# Anderson's bound from overlapping clusters, with boundary terms: 7 electrons in 7 orbitals of CH₂=CH···H···SCH₃ with H1 1.31 Å from C2 and 1.56 Å from S

The reacting complex CH₂=CH···H···SCH₃, with H1 1.31 Å from C2 and 1.56 Å from S, in a straight line. Bond lengths in Å: C2–H4 1.08; S–C8 1.82. We keep 7 electrons in 7 atom-centred combinations of ROHF/6-31G orbitals of the doublet, and freeze the other 34. They are 1 = sp(C2→H4), 2 = s(H4), 3 = sp(S→C8), 4 = sp(C8→S), 5 = s(H1), 6 = sp(C2), 7 = p(S). Only the Coulomb integrals (pp|qq) and the larger exchange integrals (pq|pq) are kept, and the mean field of the others is included in h. Off-diagonal elements of h that are smaller than 40 millihartree are dropped.

H = Σ h_pq E_pq + ½ Σ (pq|rs) (E_pq E_rs − δ_qr E_ps), where E_pq = a†_p↑ a_q↑ + a†_p↓ a_q↓. It is defined by these rounded integrals, in units of 10 millihartree, with h_pq = h_qp and (pq|rs) = (qp|rs) = (rs|pq). Any others are zero.
h11 = −247, h22 = −190, h33 = −218, h44 = −193, h55 = −235, h66 = −244, h77 = −208, h12 = −43, h15 = −5, h16 = −9, h25 = −5, h34 = −31, h35 = −4, h56 = −34, h57 = 25
(11|11) = 82, (11|22) = 50, (11|33) = 18, (11|44) = 16, (11|55) = 35, (11|66) = 62, (11|77) = 18, (22|22) = 82, (22|33) = 15, (22|44) = 15, (22|55) = 24, (22|66) = 36, (22|77) = 15, (33|33) = 58, (33|44) = 39, (33|55) = 31, (33|66) = 20, (33|77) = 47, (44|44) = 73, (44|55) = 23, (44|66) = 17, (44|77) = 30, (55|55) = 87, (55|66) = 46, (55|77) = 36, (66|66) = 72, (66|77) = 22, (77|77) = 50
(16|16) = 6, (37|37) = 4

Proved bounds are rounded outwards, and the gaps between them come from the printed numbers. Means, estimates and other approximate numbers below are rounded one at a time, so a list of them can miss its exact total in the last digit, and one that shows as zero may just be small. The bounds and gains that are used to compare choices come from unrounded coefficients, so a proof with rounded ones can differ from them. Choices that are combined are tuned again together, so their gains do not simply add.

The aim is to bound the lowest energy E of 7 electrons from below. If H is a sum of terms H_c on small clusters, and each has the lowest level e_c, then every H_c − e_c is a sum of squares, and E ≥ Σ e_c. Let z1 = E_11 − 1 be the excess of electrons in orbital 1, S1 its spin, T12 = E_12 + E_21 a hop and P12 = (E_12² + E_21²)/2 a pair hop, and so on.

## A trial state

For an upper bound use a Gutzwiller state ψ. Start from the determinant with these molecular orbitals, given as unnormalized combinations of orbitals 1 to 7:
two electrons in each of (25, 25, 0, 0, 1, 2, 3), (0, 0, 21, 25, 1, 0, 0) and (2, −2, 1, −2, 49, 50, −49)
one up electron in (−3, −7, 0, −1, 7, 42, 50)
Expand it in occupations of the original orbitals, and multiply each term by g_p for every doubly occupied p, with g = (1, 0.7, 1, 0.65, 0.95, 0.65, 0.6).
Summing exactly over its determinants gives ⟨z⟩ ≈ (0.14, −0.14, 0.03, −0.03, −0.11, 0.01, 0.11) and E ≤ −1115.56.

## Making H short-ranged

Choose a few clusters so that every hop and exchange integral lies in one, preferring those whose couplings are strong and share an orbital: A = {1, 2, 5, 6}, B = {3, 4, 5, 7} and C = {3, 5, 6, 7}. We allow at most three clusters of four orbitals, and stop sooner if an extra one would add little in that respect.
In terms of the z, H has the constant −925, the linear terms −10 z1 + 6 z2 − 21 z3 − 16.5 z4 + 3.5 z5 − 8 z6 − 17 z7, and the repulsion ½ Σ J_pq z_p z_q, with J_pq = (pp|qq) − ½ (pq|pq) for p ≠ q and J_pp = (pp|pp). An exchange integral also contributes (pq|pq)(P_pq − 2 S_p·S_q). The repulsion reaches beyond the clusters, so split it into a part that fits inside them and a long-ranged part W(z) that is a sum of squares when the charges add up to zero. The more is kept inside, the less is lost with W. Tuned numerically for clusters that share each term equally, and rounded, the part inside is
30 z1² + 28.1 z2² + 9.5 z3² + 21.2 z4² − 14.4 z5² + 21.1 z6² + 13.4 z7² + 27.2 z1 z2 − 28.4 z1 z5 + 38 z1 z6 − 36 z2 z5 + 18.2 z2 z6 + 5.3 z3 z4 − 33.1 z3 z5 − 3.4 z3 z6 + 19.4 z3 z7 − 34.4 z4 z5 + 10.4 z4 z7 − 26.6 z5 z6 − 31.7 z5 z7 − 3.4 z6 z7
Exact elimination shows that the rest, W, is nonnegative for charges that add up to zero. So W(z − m) ≥ 0 for m = (0.1, −0.1, 0, 0, −0.1, 0, 0.1), which is near ⟨z⟩ and has the same sum as z. Dropping that square leaves W(z) − W(z − m), which has at most a constant and terms that are linear in z. Since Σ z = 0, we can also take a tuned chemical potential μ = −16.7 from every linear term and put it in the constant, which matters because the number of electrons in a cluster is not fixed. Then
H ≥ −925.025 + 2.08 z1 + 17.9 z2 − 7.85 z3 − 3.48 z4 + 15.73 z5 + 4.3 z6 − 4.45 z7 + 30 z1² + 28.1 z2² + 9.5 z3² + 21.2 z4² − 14.4 z5² + 21.1 z6² + 13.4 z7² + 27.2 z1 z2 − 28.4 z1 z5 + 38 z1 z6 − 36 z2 z5 + 18.2 z2 z6 + 5.3 z3 z4 − 33.1 z3 z5 − 3.4 z3 z6 + 19.4 z3 z7 − 34.4 z4 z5 + 10.4 z4 z7 − 26.6 z5 z6 − 31.7 z5 z7 − 3.4 z6 z7 − 43 T12 − 5 T15 − 9 T16 − 12 S1·S6 + 6 P16 − 5 T25 − 31 T34 − 4 T35 − 8 S3·S7 + 4 P37 − 34 T56 + 25 T57

## Equal shares

Divide each term about equally among the clusters that contain it:
HA = 2.08 z1 + 17.9 z2 + 5.2 z5 + 2.1 z6 + 30 z1² + 28.1 z2² − 4.8 z5² + 10.6 z6² + 27.2 z1 z2 − 43 T12 − 28.4 z1 z5 − 5 T15 + 38 z1 z6 − 9 T16 − 12 S1·S6 + 6 P16 − 36 z2 z5 − 5 T25 + 18.2 z2 z6 − 13.3 z5 z6 − 17 T56
HB = −3.9 z3 − 3.48 z4 + 5.2 z5 − 2.2 z7 + 4.8 z3² + 21.2 z4² − 4.8 z5² + 6.7 z7² + 5.3 z3 z4 − 31 T34 − 16.6 z3 z5 − 2 T35 + 9.7 z3 z7 − 4 S3·S7 + 2 P37 − 34.4 z4 z5 + 10.4 z4 z7 − 15.8 z5 z7 + 12.5 T57
HC = −3.95 z3 + 5.33 z5 + 2.2 z6 − 2.25 z7 + 4.7 z3² − 4.8 z5² + 10.5 z6² + 6.7 z7² − 16.5 z3 z5 − 2 T35 − 3.4 z3 z6 + 9.7 z3 z7 − 4 S3·S7 + 2 P37 − 13.3 z5 z6 − 17 T56 − 15.9 z5 z7 + 12.5 T57 − 3.4 z6 z7

| cluster | lowest level, rounded down, with its three best numbers of electrons |
| --- | --- |
| A | −99.29 with 2 (singlet); −99.39 with 3 (doublet); −99.44 with 4 (singlet) |
| B | −71.25 with 2 (singlet); −70.29 with 3 (doublet); −71.32 with 4 (singlet) |
| C | −33.3 with 2 (singlet); −33.32 with 4 (singlet); −33.28 with 5 (doublet) |

So E ≥ −925.025 − 99.44 − 71.32 − 33.32 = −1129.105.

## Where the clusters disagree

The bound can be low because we dropped a square, or because the separate ground states of the clusters fail to fit together into one state of all the electrons. To fit, they must at least agree about the orbitals that they share. We compare seven types of operator on those orbitals: charges, squared charges, products of charges, hops, spin couplings, pair hops and hops times charges, by which we mean (z_p + z_q) T_pq. Here are the means in those ground states, for up to three operators of each type, on which they differ most.

| operator | in each cluster | in ψ |
| --- | --- | --- |
| z3 | 0.04 in B, 0.82 in C | 0.03 |
| z6 | 0.03 in A, −0.13 in C | 0.01 |
| z7 | 0.15 in B, −0.61 in C | 0.11 |
| z3² | 0.43 in B, 0.98 in C | 0.40 |
| z5² | 0.36 in A, 0.37 in B, 0.41 in C | 0.42 |
| z7² | 0.37 in B, 0.78 in C | 0.23 |
| T35 | 0.09 in B, 0.20 in C | 0.10 |
| (z3 + z5) T35 | −0.01 in B, 0.05 in C | 0.00 |
| z3 z7 | 0.06 in B, −0.76 in C | 0.00 |
| P37 | 0.00 in B, −0.45 in C | 0.00 |
| z5 z6 | −0.36 in A, −0.28 in C | −0.26 |
| T56 | 1.91 in A, 1.69 in C | 1.56 |
| S5·S6 | −0.47 in A, −0.36 in C | −0.31 |
| P56 | 0.36 in A, 0.28 in C | 0.26 |
| (z5 + z6) T56 | −0.01 in A, −0.19 in C | −0.09 |
| z5 z7 | −0.37 in B, −0.07 in C | −0.16 |
| T57 | −1.88 in B, −0.92 in C | −1.12 |
| S5·S7 | −0.47 in B, −0.08 in C | −0.19 |
| P57 | 0.33 in B, 0.07 in C | 0.14 |
| (z5 + z7) T57 | 0.00 in B, 0.41 in C | −0.04 |

Adding x times an operator to one cluster and taking it from another leaves the sum unchanged. To first order it raises the bound by x times the difference of the means, so it should be added where its mean is larger. But that holds only until another level of a cluster becomes its lowest, which can be almost at once, as tuning μ tends to leave two levels nearly tied. So the means are only a guide. Even operators that aren't in H can be moved.

Here is the bound when some types of operator may be moved in the best way, with μ and the split of the repulsion tuned again each time (computed, not proved). With exactly equal shares it is about −1128.91, and all the types together would give about −1117.27. To find which of them matter, add them one at a time, best first. Stop at four, or once all the rest would gain less than 1 millihartree or 8% of the remaining gap to the upper bound. Besides rounding, two things can make a proof fall short of these bounds: its tuning favours small coefficients, and leaves W a safety margin.

Alone: charges, −1128.13; squared charges, −1128.24; products of charges, −1126.75; hops, −1123.51; spin couplings, −1126.20; pair hops, −1127.35; hops times charges, −1128.77. Take the hops.

Adding next: charges, −1121.84; squared charges, −1122.46; products of charges, −1122.70; spin couplings, −1121.53; pair hops, −1122.24; hops times charges, −1123.27. Take the spin couplings.

Adding next: charges, −1118.53; squared charges, −1121.18; products of charges, −1121.23; pair hops, −1121.41; hops times charges, −1120.43. Take the charges.

Adding next: squared charges, −1117.95; products of charges, −1117.68; pair hops, −1118.19; hops times charges, −1118.49. Take the products of charges.

## A second bound

Tuned again for that choice, and rounded, the part inside is
33.4 z1² + 32.9 z2² + 0.2 z3² + 12.5 z4² + 7 z5² + 18.6 z6² + 12.7 z7² + 35.3 z1 z2 − 6.2 z1 z5 + 36.8 z1 z6 − 14 z2 z5 + 16.9 z2 z6 − 12.6 z3 z4 − 9.5 z3 z5 − 1.7 z3 z6 + 23.8 z3 z7 − 12.8 z4 z5 + 13.4 z4 z7 − 7.8 z5 z6 − 12.5 z5 z7 − 7.4 z6 z7
Exact elimination shows that the new W is also nonnegative for charges that add up to zero. With the same m, and μ = −13,
H ≥ −925.011 + 0.73 z1 + 16.55 z2 − 9.63 z3 − 5.32 z4 + 14.37 z5 + 2.87 z6 − 6.09 z7 + 33.4 z1² + 32.9 z2² + 0.2 z3² + 12.5 z4² + 7 z5² + 18.6 z6² + 12.7 z7² + 35.3 z1 z2 − 6.2 z1 z5 + 36.8 z1 z6 − 14 z2 z5 + 16.9 z2 z6 − 12.6 z3 z4 − 9.5 z3 z5 − 1.7 z3 z6 + 23.8 z3 z7 − 12.8 z4 z5 + 13.4 z4 z7 − 7.8 z5 z6 − 12.5 z5 z7 − 7.4 z6 z7 − 43 T12 − 5 T15 − 9 T16 − 12 S1·S6 + 6 P16 − 5 T25 − 31 T34 − 4 T35 − 8 S3·S7 + 4 P37 − 34 T56 + 25 T57

Letting the hops, spin couplings, charges and products of charges move, and rounding, gives
HA = 0.73 z1 + 16.55 z2 − 1.7 z5 − 3.8 z6 + 33.4 z1² + 32.9 z2² + 2.3 z5² + 9.3 z6² + 35.3 z1 z2 − 43 T12 − 6.2 z1 z5 − 5 T15 + 36.8 z1 z6 − 9 T16 − 12 S1·S6 + 6 P16 − 14 z2 z5 − 5 T25 + 16.9 z2 z6 − 4 z5 z6 − 7.9 T56 − 10.4 S5·S6
HB = −9.2 z3 − 5.32 z4 + 1.3 z5 − 3.2 z7 + 0.1 z3² + 12.5 z4² + 2.3 z5² + 6.3 z7² − 12.6 z3 z4 − 31 T34 − 8.2 z3 z5 − 1.8 T35 − 0.9 S3·S5 + 21.3 z3 z7 − 0.2 T37 − 8.2 S3·S7 + 2 P37 − 12.8 z4 z5 + 13.4 z4 z7 − 6 z5 z7 + 5.2 T57 − 7.1 S5·S7
HC = −0.43 z3 + 14.77 z5 + 6.67 z6 − 2.89 z7 + 0.1 z3² + 2.4 z5² + 9.3 z6² + 6.4 z7² − 1.3 z3 z5 − 2.2 T35 + 0.9 S3·S5 − 1.7 z3 z6 + 2.5 z3 z7 + 0.2 T37 + 0.2 S3·S7 + 2 P37 − 3.8 z5 z6 − 26.1 T56 + 10.4 S5·S6 − 6.5 z5 z7 + 19.8 T57 + 7.1 S5·S7 − 7.4 z6 z7

| cluster | lowest level, rounded down, with its three best numbers of electrons |
| --- | --- |
| A | −78.33 with 3 (doublet); −78.32 with 4 (singlet); −78.28 with 5 (doublet) |
| B | −52.8 with 3 (doublet); −52.82 with 5 (doublet); −52.83 with 6 (singlet) |
| C | −61.73 with 3 (doublet); −61.7 with 4 (triplet); −61.65 with 5 (doublet) |

So E ≥ −925.011 − 78.33 − 52.83 − 61.73 = −1117.901.

The lower bound is at most 2.35 below the upper bound. Evaluating each nonnegative part in ψ shows where that slack lies.

| part | slack |
| --- | --- |
| the dropped square W(z − m) | 1.07 |
| cluster A, above its lowest level | 0.64 |
| cluster B, above its lowest level | 0.37 |
| cluster C, above its lowest level | 0.24 |
| rounding of the total and of the rows above | 0.03 |

## Result

So, rounding outwards, −1117.91 ≤ E ≤ −1115.56 is proved for this Hamiltonian. The window is 2.35 wide (about 24 millihartree). Diagonalizing in floating point gives E ≈ −1116.16, which isn't part of the proof.

# The same method for 7 electrons in 7 orbitals of CH₂=CH···H···SCH₃ with H1 1.48 Å from C2 and 1.45 Å from S

The reacting complex CH₂=CH···H···SCH₃, with H1 1.48 Å from C2 and 1.45 Å from S, in a straight line. Bond lengths in Å: C2–H4 1.08; S–C8 1.82. We keep 7 electrons in 7 atom-centred combinations of ROHF/6-31G orbitals of the doublet, and freeze the other 34. They are 1 = sp(C2→H4), 2 = s(H4), 3 = sp(S→C8), 4 = sp(C8→S), 5 = s(H1), 6 = sp(C2), 7 = sp(S). Only the Coulomb integrals (pp|qq) and the larger exchange integrals (pq|pq) are kept, and the mean field of the others is included in h. Off-diagonal elements of h that are smaller than 40 millihartree are dropped.

H = Σ h_pq E_pq + ½ Σ (pq|rs) (E_pq E_rs − δ_qr E_ps), where E_pq = a†_p↑ a_q↑ + a†_p↓ a_q↓. It is defined by these rounded integrals, in units of 10 millihartree, with h_pq = h_qp and (pq|rs) = (qp|rs) = (rs|pq). Any others are zero.
h11 = −245, h22 = −189, h33 = −219, h44 = −193, h55 = −239, h66 = −234, h77 = −217, h12 = −42, h15 = −6, h16 = −9, h25 = −4, h26 = 6, h34 = −31, h35 = −6, h37 = −5, h47 = −4, h56 = −27, h57 = −30
(11|11) = 82, (11|22) = 50, (11|33) = 17, (11|44) = 16, (11|55) = 33, (11|66) = 60, (11|77) = 19, (22|22) = 82, (22|33) = 15, (22|44) = 14, (22|55) = 23, (22|66) = 35, (22|77) = 15, (33|33) = 58, (33|44) = 39, (33|55) = 32, (33|66) = 19, (33|77) = 48, (44|44) = 73, (44|55) = 23, (44|66) = 16, (44|77) = 30, (55|55) = 87, (55|66) = 41, (55|77) = 40, (66|66) = 66, (66|77) = 22, (77|77) = 55
(16|16) = 6, (37|37) = 5

The aim is to bound the lowest energy E of 7 electrons from below.

## A trial state

For an upper bound use a Gutzwiller state ψ. Start from the determinant with these molecular orbitals, given as unnormalized combinations of orbitals 1 to 7:
two electrons in each of (50, 49, 0, 0, 4, 2, −2), (0, 0, 21, 25, 0, −2, 2) and (1, −4, 2, −2, 46, 37, 50)
one up electron in (3, −8, 3, 4, 3, 50, −40)
Expand it in occupations of the original orbitals, and multiply each term by g_p for every doubly occupied p, with g = (0.95, 0.7, 1, 0.65, 0.9, 0.65, 0.65).
Summing exactly over its determinants gives ⟨z⟩ ≈ (0.14, −0.12, 0.03, −0.03, −0.11, 0.00, 0.10) and E ≤ −1120.53.

## Making H short-ranged

Choose a few clusters so that every hop and exchange integral lies in one, preferring those whose couplings are strong and share an orbital: A = {1, 2, 5, 6}, B = {3, 4, 5, 7} and C = {3, 5, 6, 7}. We allow at most three clusters of four orbitals, and stop sooner if an extra one would add little in that respect.
In terms of the z, H has the constant −934.5, the linear terms −12 z1 + 4 z2 − 22.5 z3 − 18.5 z4 − 3.5 z5 − 11 z6 − 18 z7, and the repulsion ½ Σ J_pq z_p z_q, with J_pq = (pp|qq) − ½ (pq|pq) for p ≠ q and J_pp = (pp|pp). An exchange integral also contributes (pq|pq)(P_pq − 2 S_p·S_q). The repulsion reaches beyond the clusters, so split it into a part that fits inside them and a long-ranged part W(z) that is a sum of squares when the charges add up to zero. Tuned numerically for clusters that share each term equally, and rounded, the part inside is
34.8 z1² + 39.1 z2² + 11.3 z3² + 19.8 z4² − 14.4 z5² + 26.2 z6² + 14.3 z7² + 42.3 z1 z2 − 30.8 z1 z5 + 44.1 z1 z6 − 35.8 z2 z5 + 26.8 z2 z6 + 4.7 z3 z4 − 34.5 z3 z5 + 2 z3 z6 + 18.8 z3 z7 − 42.5 z4 z5 + 4.3 z4 z7 − 23.6 z5 z6 − 30.1 z5 z7 + 2.5 z6 z7
Exact elimination shows that the rest, W, is nonnegative for charges that add up to zero. So W(z − m) ≥ 0 for m = (0.1, −0.1, 0, 0, −0.1, 0, 0.1), which is near ⟨z⟩ and has the same sum as z. Dropping that square leaves W(z) − W(z − m), which has at most a constant and terms that are linear in z. Since Σ z = 0, we can also take a tuned chemical potential μ = −19.8 from every linear term and put it in the constant, which matters because the number of electrons in a cluster is not fixed. Then
H ≥ −934.504 + 3.79 z1 + 19.81 z2 − 6.48 z3 − 2.48 z4 + 12.23 z5 + 4.76 z6 − 2.17 z7 + 34.8 z1² + 39.1 z2² + 11.3 z3² + 19.8 z4² − 14.4 z5² + 26.2 z6² + 14.3 z7² + 42.3 z1 z2 − 30.8 z1 z5 + 44.1 z1 z6 − 35.8 z2 z5 + 26.8 z2 z6 + 4.7 z3 z4 − 34.5 z3 z5 + 2 z3 z6 + 18.8 z3 z7 − 42.5 z4 z5 + 4.3 z4 z7 − 23.6 z5 z6 − 30.1 z5 z7 + 2.5 z6 z7 − 42 T12 − 6 T15 − 9 T16 − 12 S1·S6 + 6 P16 − 4 T25 + 6 T26 − 31 T34 − 6 T35 − 5 T37 − 10 S3·S7 + 5 P37 − 4 T47 − 27 T56 − 30 T57

## Equal shares

Divide each term about equally among the clusters that contain it:
HA = 3.79 z1 + 19.81 z2 + 4.1 z5 + 2.4 z6 + 34.8 z1² + 39.1 z2² − 4.8 z5² + 13.1 z6² + 42.3 z1 z2 − 42 T12 − 30.8 z1 z5 − 6 T15 + 44.1 z1 z6 − 9 T16 − 12 S1·S6 + 6 P16 − 35.8 z2 z5 − 4 T25 + 26.8 z2 z6 + 6 T26 − 11.8 z5 z6 − 13.5 T56
HB = −3.2 z3 − 2.48 z4 + 4.1 z5 − 1.1 z7 + 5.7 z3² + 19.8 z4² − 4.8 z5² + 7.2 z7² + 4.7 z3 z4 − 31 T34 − 17.3 z3 z5 − 3 T35 + 9.4 z3 z7 − 2.5 T37 − 5 S3·S7 + 2.5 P37 − 42.5 z4 z5 + 4.3 z4 z7 − 4 T47 − 15.1 z5 z7 − 15 T57
HC = −3.28 z3 + 4.03 z5 + 2.36 z6 − 1.07 z7 + 5.6 z3² − 4.8 z5² + 13.1 z6² + 7.1 z7² − 17.2 z3 z5 − 3 T35 + 2 z3 z6 + 9.4 z3 z7 − 2.5 T37 − 5 S3·S7 + 2.5 P37 − 11.8 z5 z6 − 13.5 T56 − 15 z5 z7 − 15 T57 + 2.5 z6 z7

| cluster | lowest level, rounded down, with its three best numbers of electrons |
| --- | --- |
| A | −88 with 2 (singlet); −90.99 with 3 (doublet); −91.86 with 4 (singlet) |
| B | −75.99 with 2 (singlet); −74.14 with 3 (doublet); −75.93 with 4 (singlet) |
| C | −32.02 with 3 (doublet); −32.07 with 4 (singlet); −32.1 with 5 (doublet) |

So E ≥ −934.504 − 91.86 − 75.99 − 32.1 = −1134.454.

## Where the clusters disagree

The bound can be low because we dropped a square, or because the separate ground states of the clusters fail to fit together into one state of all the electrons. Here are the means in those ground states, for up to three operators of each type, on which they differ most.

| operator | in each cluster | in ψ |
| --- | --- | --- |
| z3 | 0.25 in B, 0.88 in C | 0.03 |
| z5 | −0.04 in A, −0.99 in B, 0.33 in C | −0.11 |
| z7 | −0.90 in B, −0.19 in C | 0.10 |
| z3² | 0.49 in B, 0.89 in C | 0.40 |
| z5² | 0.33 in A, 0.99 in B, 0.49 in C | 0.42 |
| z7² | 0.90 in B, 0.41 in C | 0.32 |
| z3 z5 | −0.25 in B, 0.29 in C | 0.00 |
| T37 | 0.71 in B, 0.40 in C | 0.13 |
| S3·S7 | −0.05 in B, 0.01 in C | 0.00 |
| P37 | 0.02 in B, −0.06 in C | 0.00 |
| (z3 + z7) T37 | −0.27 in B, 0.30 in C | 0.02 |
| z5 z6 | −0.32 in A, −0.16 in C | −0.16 |
| T56 | 1.84 in A, 1.18 in C | 1.19 |
| S5·S6 | −0.49 in A, −0.20 in C | −0.20 |
| P56 | 0.31 in A, 0.14 in C | 0.16 |
| (z5 + z6) T56 | −0.02 in A, 0.22 in C | −0.08 |
| z5 z7 | 0.89 in B, −0.29 in C | −0.25 |
| T57 | 0.07 in B, 1.39 in C | 1.50 |
| S5·S7 | 0.00 in B, −0.24 in C | −0.30 |
| P57 | 0.00 in B, 0.20 in C | 0.23 |
| (z5 + z7) T57 | −0.07 in B, 0.07 in C | 0.00 |

Here is the bound when some types of operator may be moved in the best way, with μ and the split of the repulsion tuned again each time (computed, not proved). With exactly equal shares it is about −1134.20, and all the types together would give about −1122.14.

Alone: charges, −1133.58; squared charges, −1133.48; products of charges, −1131.73; hops, −1128.54; spin couplings, −1130.92; pair hops, −1132.53; hops times charges, −1133.63. Take the hops.

Adding next: charges, −1126.92; squared charges, −1127.15; products of charges, −1127.50; spin couplings, −1126.00; pair hops, −1127.27; hops times charges, −1128.43. Take the spin couplings.

Adding next: charges, −1123.64; squared charges, −1125.85; products of charges, −1125.65; pair hops, −1125.97; hops times charges, −1125.24. Take the charges.

Adding next: squared charges, −1122.96; products of charges, −1122.90; pair hops, −1123.27; hops times charges, −1123.61. Take the products of charges.

## A second bound

Tuned again for that choice, and rounded, the part inside is
36.9 z1² + 40.9 z2² + 0.1 z3² + 9.4 z4² + 9.6 z5² + 25.8 z6² + 12.4 z7² + 45.9 z1 z2 − 4.8 z1 z5 + 46 z1 z6 − 10.5 z2 z5 + 28.3 z2 z6 − 16.9 z3 z4 − 12 z3 z5 + 2 z3 z6 + 15.7 z3 z7 − 20 z4 z5 + 1.3 z4 z7 − 8.6 z5 z7 + 0.2 z6 z7
Exact elimination shows that the new W is also nonnegative for charges that add up to zero. With the same m, and μ = −13.2,
H ≥ −934.502 − 0.27 z1 + 15.74 z2 − 10.52 z3 − 6.53 z4 + 8.21 z5 + 0.71 z6 − 6.24 z7 + 36.9 z1² + 40.9 z2² + 0.1 z3² + 9.4 z4² + 9.6 z5² + 25.8 z6² + 12.4 z7² + 45.9 z1 z2 − 4.8 z1 z5 + 46 z1 z6 − 10.5 z2 z5 + 28.3 z2 z6 − 16.9 z3 z4 − 12 z3 z5 + 2 z3 z6 + 15.7 z3 z7 − 20 z4 z5 + 1.3 z4 z7 − 8.6 z5 z7 + 0.2 z6 z7 − 42 T12 − 6 T15 − 9 T16 − 12 S1·S6 + 6 P16 − 4 T25 + 6 T26 − 31 T34 − 6 T35 − 5 T37 − 10 S3·S7 + 5 P37 − 4 T47 − 27 T56 − 30 T57

Letting the hops, spin couplings, charges and products of charges move, and rounding, gives
HA = −0.27 z1 + 15.74 z2 − 0.9 z5 − 2.1 z6 + 36.9 z1² + 40.9 z2² + 3.2 z5² + 12.9 z6² + 45.9 z1 z2 − 42 T12 − 4.8 z1 z5 − 6 T15 + 46 z1 z6 − 9 T16 − 12 S1·S6 + 6 P16 − 10.5 z2 z5 − 4 T25 + 28.3 z2 z6 + 6 T26 − 10.3 z5 z6 − 10.1 T56 − 14 S5·S6
HB = −9.8 z3 − 6.53 z4 + 0.7 z5 − 2.9 z7 + 0.1 z3² + 9.4 z4² + 3.2 z5² + 6.2 z7² − 16.9 z3 z4 − 31 T34 − 12.5 z3 z5 − 4.2 T35 − 1.6 S3·S5 + 10.1 z3 z7 − 3.9 T37 − 9.2 S3·S7 + 2.5 P37 − 20 z4 z5 + 1.3 z4 z7 − 4 T47 − 4.2 z5 z7 − 6.4 T57 − 8.8 S5·S7
HC = −0.72 z3 + 8.41 z5 + 2.81 z6 − 3.34 z7 + 3.2 z5² + 12.9 z6² + 6.2 z7² + 0.5 z3 z5 − 1.8 T35 + 1.6 S3·S5 + 2 z3 z6 + 5.6 z3 z7 − 1.1 T37 − 0.8 S3·S7 + 2.5 P37 + 10.3 z5 z6 − 16.9 T56 + 14 S5·S6 − 4.4 z5 z7 − 23.6 T57 + 8.8 S5·S7 + 0.2 z6 z7

| cluster | lowest level, rounded down, with its three best numbers of electrons |
| --- | --- |
| A | −77.01 with 3 (doublet); −77.07 with 4 (triplet); −77.05 with 5 (doublet) |
| B | −54.22 with 3 (doublet); −54.2 with 4 (triplet); −54.17 with 5 (doublet) |
| C | −57.27 with 3 (doublet); −57.3 with 4 (singlet); −57.38 with 5 (doublet) |

So E ≥ −934.502 − 77.07 − 54.22 − 57.38 = −1123.172.

The lower bound is at most 2.65 below the upper bound.

| part | slack |
| --- | --- |
| the dropped square W(z − m) | 0.36 |
| cluster A, above its lowest level | 1.01 |
| cluster B, above its lowest level | 0.50 |
| cluster C, above its lowest level | 0.77 |
| rounding of the total and of the rows above | 0.01 |

## Result

So, rounding outwards, −1123.18 ≤ E ≤ −1120.53 is proved for this Hamiltonian. The window is 2.65 wide (about 27 millihartree). Diagonalizing in floating point gives E ≈ −1121.23, which isn't part of the proof.